Choosing N-representability conditions beyond P, Q and G: the valence electrons of BH⁻ at 1.75 Å

BH⁻, with its nuclei 1.75 Å apart along z. We keep 5 electrons in 7 localized ROHF/cc-pVDZ orbitals of the quartet, and freeze the other 2. Filled in the mean field: 1 = σ(B–H). Half filled: 2 = sp(B), 3 = px(B), 4 = py(B). Empty: 5 = σ*(B–H), 6 = outer py(B), 7 = outer px(B). Outer orbitals lie beyond the valence shells.

H = Σ h_pq E_pq + ½ Σ (pq|rs)(E_pq E_rs − δ_qr E_ps), where E_pq = a_p†a_q + b_p†b_q, and a and b annihilate up and down electrons. Our bounds are for this finite model, defined by these rounded integrals, with h_pq = h_qp, (pq|rs) = (qp|rs) = (rs|pq) and all others zero. Repulsion integrals under 6 were replaced by their mean field. All energies are in millihartree.
h11 = −1576, h22 = −1440, h33 = −1304, h44 = −1304, h55 = −1280, h66 = −858, h77 = −858, h12 = −99, h15 = −148, h25 = −20, h37 = 275, h46 = 275
(11|11) = 471, (11|22) = 312, (11|33) = 316, (11|44) = 316, (11|55) = 448, (11|66) = 300, (11|77) = 300, (22|22) = 432, (22|33) = 380, (22|44) = 380, (22|55) = 377, (22|66) = 362, (22|77) = 362, (33|33) = 403, (33|44) = 362, (33|55) = 364, (33|66) = 344, (33|77) = 377, (44|44) = 403, (44|55) = 364, (44|66) = 377, (44|77) = 344, (55|55) = 487, (55|66) = 351, (55|77) = 351, (66|66) = 374, (66|77) = 340, (77|77) = 374
(12|12) = 50, (13|13) = 32, (14|14) = 32, (15|15) = 103, (16|16) = 11, (17|17) = 11, (23|23) = 60, (24|24) = 60, (25|25) = 63, (26|26) = 27, (27|27) = 27, (34|34) = 20, (35|35) = 20, (36|36) = 10, (37|37) = 87, (45|45) = 20, (46|46) = 87, (47|47) = 10, (56|56) = 10, (57|57) = 10, (67|67) = 17
(11|12) = −48, (11|15) = −14, (11|25) = 67, (11|37) = −54, (11|46) = −54, (22|12) = 47, (22|15) = 30, (22|25) = −53, (22|37) = −106, (22|46) = −106, (33|12) = 50, (33|15) = 65, (33|25) = −22, (33|37) = −101, (33|46) = −91, (44|12) = 50, (44|15) = 65, (44|25) = −22, (44|37) = −91, (44|46) = −101, (55|12) = −11, (55|15) = 22, (55|25) = 30, (55|37) = −96, (55|46) = −96, (66|12) = 46, (66|15) = 59, (66|25) = −22, (66|37) = −94, (66|46) = −103, (77|12) = 46, (77|15) = 59, (77|25) = −22, (77|37) = −103, (77|46) = −94
(12|15) = 53, (12|25) = −41, (12|37) = −31, (12|46) = −31, (13|23) = 34, (13|27) = −17, (13|35) = 18, (13|57) = −8, (14|24) = 34, (14|26) = −17, (14|45) = 18, (14|56) = −8, (15|25) = −28, (15|37) = −37, (15|46) = −37, (16|24) = −11, (16|26) = 11, (17|23) = −11, (17|27) = 11, (23|27) = −29, (23|35) = 8, (24|26) = −29, (24|45) = 8, (25|37) = 18, (25|46) = 18, (34|67) = 16, (35|57) = −11, (36|47) = 10, (37|46) = 67, (45|56) = −11

How cheaply can we bound the energy E of the lowest quartet to within 3? The variational 2-RDM (two-electron reduced density matrix) lower bound, or bootstrap, is a semidefinite program. Its unknowns are the one- and two-body moments (expectation values), and it minimizes ⟨H⟩ under conditions that the true state meets. The moments that it finds, the minimizer, need not be those of any state. They can be taken real, and averaged over spin rotations and the changes of orbitals' signs that leave H unchanged. For an open shell, averaging over rotations makes the program smaller but the bound weaker. We start with the sum rules ⟨N⟩ = 5, ⟨E_pq N⟩ = 5⟨E_pq⟩ and ⟨S²⟩ = 15/4, and with ⟨O†O⟩ ≥ 0 for every O that removes two electrons (the P condition), adds two (Q) or moves one (G). At each step we try further conditions, going on to larger ones, up to a limit, if none gains much. We shortlist them by their results, and from that list keep the cheapest that meets the target, or else the cheapest that gains at least three quarters as much as the best.

For orbital 1, say, n1 = E11, m1 = 2 − n1, q1 = n1 − 1, S1 is its spin, and z1, s1 and d1 project on zero, single and double occupation. A configuration lists the number of electrons in each orbital. The upper bound comes from a truncated configuration-interaction (CI) trial state, here CISD (up to two electrons moved from 2111000), at −4007.38. Its main configurations, with their weights rounded down, are 2111000 95.2%, 0111200 1.3%, 1111100 1.2%, 0211100 0.70%, 2100011 0.28%, 1211000 0.27%. We build several such states with the help of full CI, which is affordable here, and pick one with a small error. Full CI also guides the search, by showing how much is left to gain. Numbers are computed in floating point unless they are called proved. Proved bounds are rounded outwards. Unproved energies and gains can be off by 1 in their last digit, as we round them so that they add up. Working uses the printed numbers, an expectation value given without working uses the unrounded moments, and a 0 may be a small number rounded.

Step 1. P, Q and G give −4021.61, which leaves a gap of 14.23. We show a few of the moments, rounded, in units of 10⁻³. We mostly pick ones that differ a lot from the trial state's, or that a test below depends on.
moment | meaning | trial state | minimizer
m1 | holes in σ(B–H) | 64 | 107
q2 | excess electrons in sp(B) | 10 | 42
s2 | sp(B) singly occupied | 984 | 949
z1 | σ(B–H) empty | 20 | 44
S1·S3 | spin correlation of σ(B–H) and px(B) | 3 | 17
E51 | an electron from σ(B–H) to σ*(B–H) | 17 | 14
E51² | a pair from σ(B–H) to σ*(B–H) | −224 | −311
Against the trial state, the minimizer changes the terms of H that move no electrons by +17.5. Among the others, it saves most on moving a pair from σ(B–H) to σ*(B–H) (−9.0), then an electron from σ(B–H) to σ*(B–H) (−8.1), then two electrons from px(B) and py(B) to outer py(B) and outer px(B) (−5.1).

To find the numbered tests, we scan thousands of simple inequalities at the minimizer, and pick a few that it breaks, favouring short ones with a large estimated gain.

(1) The spin of px(B) can couple to σ(B–H) only while that holds one electron, and S1·S3 is −¾ in a singlet and ¼ in a triplet. So S1·S3 ≤ ¼ s1.
⟨¼ s1 − S1·S3⟩ = ¼(20) − 17 = −12, which is impossible. The trial state gives 3.4. Mixing in 12/15.4 ≈ 78% of the trial state would repair it, so alone it can close at most that much of the gap.

(2) While σ(B–H) holds one electron, the other orbitals have spin 1 or 2, to make 3/2 in all. Then S1·S = ½(S² + S1² − (S − S1)²) is 5/4 or −¾. So S1·S ≤ (5/4) s1.
⟨S1·S⟩ = ⟨¾ s1 + S1·S2 + S1·S3 + S1·S4 + S1·S5 + S1·S6 + S1·S7⟩ = ¾(20) + 4 + 17 + 17 + 2 + (−1) + (−1) = 53
⟨(5/4) s1 − S1·S⟩ = (5/4)(20) − 53 = −28, which is impossible. The trial state gives 4.

Erdahl's T1 condition is ⟨O†O + OO†⟩ ≥ 0 for any sum O of products of three annihilators. The three-body terms cancel. T2 is like T1, but for products of a creator followed by two annihilators. T2′ extends T2 by letting each of its two squares add its own single annihilators, on any of the same orbitals, to O. Braces limit O to some orbitals. Three sets in braces give the orbitals for each of O's three factors. Doublet or quartet limits O to that spin.
A condition's cost is its number of Lagrange multipliers: one for an equation or inequality, and r(r + 1)/2 for each spin block with r rows, which makes 3724 for P, Q and G. Its least eigenvalue is that of its matrix at the current minimizer, in the moments' units, with a row for each distinct product of operators. Its gain is the rise in the bound when we add it and solve again.
To search for good orbitals for a type of condition, we estimate the gains of many choices, solve with up to three of the most promising, and list the best. Other candidates may just take the orbitals of a numbered test. In all we solve with 15 conditions, and list 9.
condition | cost | least eigenvalue | gain
(1) alone | 1 | – | 0.35
(2) alone | 1 | – | 0.75
(2) for every choice of orbitals | 7 | – | 1.16
(1) for every choice of orbitals | 42 | – | 0.83
T1 on {1,2,4,5} | 220 | −22 | 3.31
quartet T2 on {6,7}†{2,4,5,6,7}{3,4,5,6,7} | 465 | −0.93 | 0.03
doublet T1 on {1,2,5}{2,3,4}{1,3,4,5} | 666 | −22 | 4.74
T1 on {1,2,5}{2,3,4}{1,3,4,5} | 721 | −22 | 4.74
T2′ on {1,3,4}†{1,2,5}{1,2,5} | 748 | −21 | 3.77
We keep doublet T1 on {1,2,5}{2,3,4}{1,3,4,5}, and the gap falls to 9.49.

Step 2. The unit is now 10⁻⁴.
moment | meaning | trial state | minimizer
m1 | holes in σ(B–H) | 644 | 930
n6n7 | electrons in outer py(B) times electrons in outer px(B) | 29 | 155
q2n6 | excess electrons in sp(B) times electrons in outer py(B) | 8 | −70
S1·S3 | spin correlation of σ(B–H) and px(B) | 26 | 93
E73E64 | electrons from px(B) to outer px(B) and from py(B) to outer py(B) | −523 | −1082

(3) An orbital that is empty or doubly occupied acts as a spin ½ (Anderson's pseudospin), which adding a pair flips. W = ¼[(n6 − 1)(n7 − 1) + (E67² + E76²)] is a product of the pseudospins of outer py(B) and outer px(B). It is ¼ or −¾ if neither is singly occupied, and otherwise 0. So W ≤ ¼(1 − s6).
⟨¼(1 − s6) − W⟩ = ⟨¼ n7 + ½ d6 − ¼ n6n7 − ½ E76²⟩ = ¼(121) + ½(22) − ¼(155) − ½(31) = −13, which is impossible. The trial state gives 9.6.

(4) X = q2 + n6, the electrons in sp(B) and outer py(B) less 1, takes integer values, so X² ≥ X.
⟨X⟩ = ⟨q2 + n6⟩ = 201 + 121 = 322
⟨X²⟩ = ⟨1 + n6 − s2 + 2 d6 + 2 q2n6⟩ = 10000 + 121 − 9755 + 2(22) + 2(−70) = 270
⟨½X(X − 1)⟩ = ½(270) − ½(322) = −26, which is impossible. The trial state gives 39. So alone it can close at most 26/65 ≈ 40% of the gap.

We can ask that a few orbitals have a positive reduced density matrix, with only the electron numbers and spins that the other orbitals can complete. Its higher moments are new unknowns, shared with any other condition on those orbitals. A density matrix has a row for each allowed state. Higher moments are chosen to make the least eigenvalue as large as possible, even where kept conditions share them.
We solve with 34 conditions, and list 12. From a long list like this one we also drop some at random, but never the best of all.
condition | cost | least eigenvalue | gain
(4) alone | 1 | – | 0.02
density matrix of {2,6} | 14 | −5.2 | 0.02
density matrix of {6,7} | 14 | −12 | 0.05
(3) for every choice of orbitals | 42 | – | 0.01
T1 on {2,3,4}{2,3,4}{2,3,6} | 163 | −28 | 0.13
density matrix of {1,2,3,5} | 437 | −5.4 | 2.04
quartet T2 on {3,6,7}†{2,4,6,7}{3,4,6,7} | 465 | −16 | 0.05
T1 on {1,2,5}{2,3,4}{1,3,4,5} | 721 | 0 | 0.00
T2′ on {1,2,5}†{3,4}{1,2,3,5} | 1771 | −95 | 1.42
T1 on {1,5,7}{2,4,5,6}{1,2,4,5,6} | 1786 | −36 | 0.74
T1 on {1,2,3,4,5,6} | 2695 | −45 | 1.32
T2 on {1,2,4,5}†{2,3,4}{1,3,4,5} | 3906 | −85 | 1.33
The last addition has cut the gain of T1 on {1,2,5}{2,3,4}{1,3,4,5} from 4.74 to 0.00. We keep the density matrix of {1,2,3,5}, and the gap falls to 7.45.

Step 3.
moment | meaning | trial state | minimizer
m1 | holes in σ(B–H) | 644 | 847
m1q4 | holes in σ(B–H) times excess electrons in py(B) | −27 | −68
S1·S4 | spin correlation of σ(B–H) and py(B) | 26 | 80
E41² | a pair from σ(B–H) to py(B) | 0 | −33
E73E64 | electrons from px(B) to outer px(B) and from py(B) to outer py(B) | −523 | −990

(5) W = ¼[(n1 − 1)(n4 − 1) − (E14² + E41²)] is a product of the pseudospins of σ(B–H) and py(B). It is ¼ or −¾ if neither is singly occupied, and otherwise 0. So W ≤ ¼(1 − s4).
⟨¼(1 − s4) − W⟩ = ⟨¼ − ¼ q4 − ¼ s4 + ¼ m1q4 + ½ E41²⟩ = 2500 − ¼(−42) − ¼(9950) + ¼(−68) + ½(−33) = −10.5, which is impossible. The trial state gives 24.4.

We solve with 13 conditions, and list 9.
condition | cost | least eigenvalue | gain
density matrix of {1,4} | 14 | −5.3 | 0.04
(5) for every choice of orbitals | 42 | – | 0.07
density matrix of {3,4,6,7} | 437 | −2.5 | 1.70
doublet T1 on {1,5,7}{1,2,4,5}{1,3,4,5} | 1326 | −23 | 0.34
T2′ on {1,2,5}†{3,4}{1,2,3,5} | 1771 | −83 | 0.77
T1 on {1,2,4,5,6,7} | 2695 | −41 | 0.83
T1 on {1,2,3,4,7}{1,2,3,4,7}{1,2,3,4,5,6} | 4560 | −42 | 1.06
all of T1 | 6958 | −49 | 1.91
T2′ on {1,2,4,7}†{1,2,3,4}{1,2,3,4,5,6} | 11749 | −80 | 1.95
We keep the density matrix of {3,4,6,7}, and the gap falls to 5.75.

Step 4.
moment | meaning | trial state | minimizer
m1 | holes in σ(B–H) | 644 | 791
S1·S4 | spin correlation of σ(B–H) and py(B) | 26 | 63
S3·S7 | spin correlation of px(B) and outer px(B) | 0 | −20
E51 | an electron from σ(B–H) to σ*(B–H) | 171 | 80
E73E64 | electrons from px(B) to outer px(B) and from py(B) to outer py(B) | −523 | −770
Against the trial state, the minimizer changes the terms of H that move no electrons by +9.1. Among the others, it saves most on moving two electrons from px(B) and py(B) to outer py(B) and outer px(B) (−2.8), then an electron from σ(B–H) to σ*(B–H) (−2.4), then a pair from σ(B–H) to σ*(B–H) (−2.3).

We solve with 8 conditions, and list 7.
condition | cost | least eigenvalue | gain
density matrix of {1,2,4,5} | 437 | −3.5 | 1.37
doublet T1 | 6328 | −35 | 1.32
all of T1 | 6958 | −35 | 1.32
quartet T2 | 10878 | −2.3 | 0.00
T2′ on {1,2,4,7}†{1,2,3,4}{1,2,3,4,5,6} | 11749 | −44 | 0.87
T2 on {1,2,3,4,5,6,7}†{1,3,4,5}{2,3,4,5} | 15526 | −58 | 1.12
all of T2′ | 74781 | −113 | 4.55
We keep all of T2′, and the gap falls to 1.20.

These four additions cost 76321, and meet the target. Leaving out each addition in turn would lose 0.00, 0.67, 0.00 and 4.55. So doublet T1 on {1,2,5}{2,3,4}{1,3,4,5}, the costliest that the target can spare, could now be dropped, which would save 666 and leave a gap of 1.20. For comparison, P, Q and G would leave 6.92 with all of T1 at a cost of 6958, or 1.97 with all of T2′ at a cost of 74781.

For the member of the multiplet with Sz = S, which S₊ annihilates, instead of the average over rotations, P, Q and G alone would cost 10675 and leave an energy gap of 1.52.

For the conditions that we kept, the Lagrange multipliers write H as a constant plus terms with nonnegative expectation values (a sum-of-squares certificate, too long to print). Rounding them and the trial state, checking in exact arithmetic and rounding the result outwards proves −4008.58 ≤ E ≤ −4007.38.
Evaluating the certificate in the trial state shows where the remaining gap is, rounded so as to add up: 0.02 in P, 0.03 in Q, 0.26 in G, 0.07 in the density matrix of {1,2,3,5} and 0.82 in all of T2′. The other conditions have under 0.01 each. Full CI gives −4007.98, so 0.60 of the gap is the trial state's own error.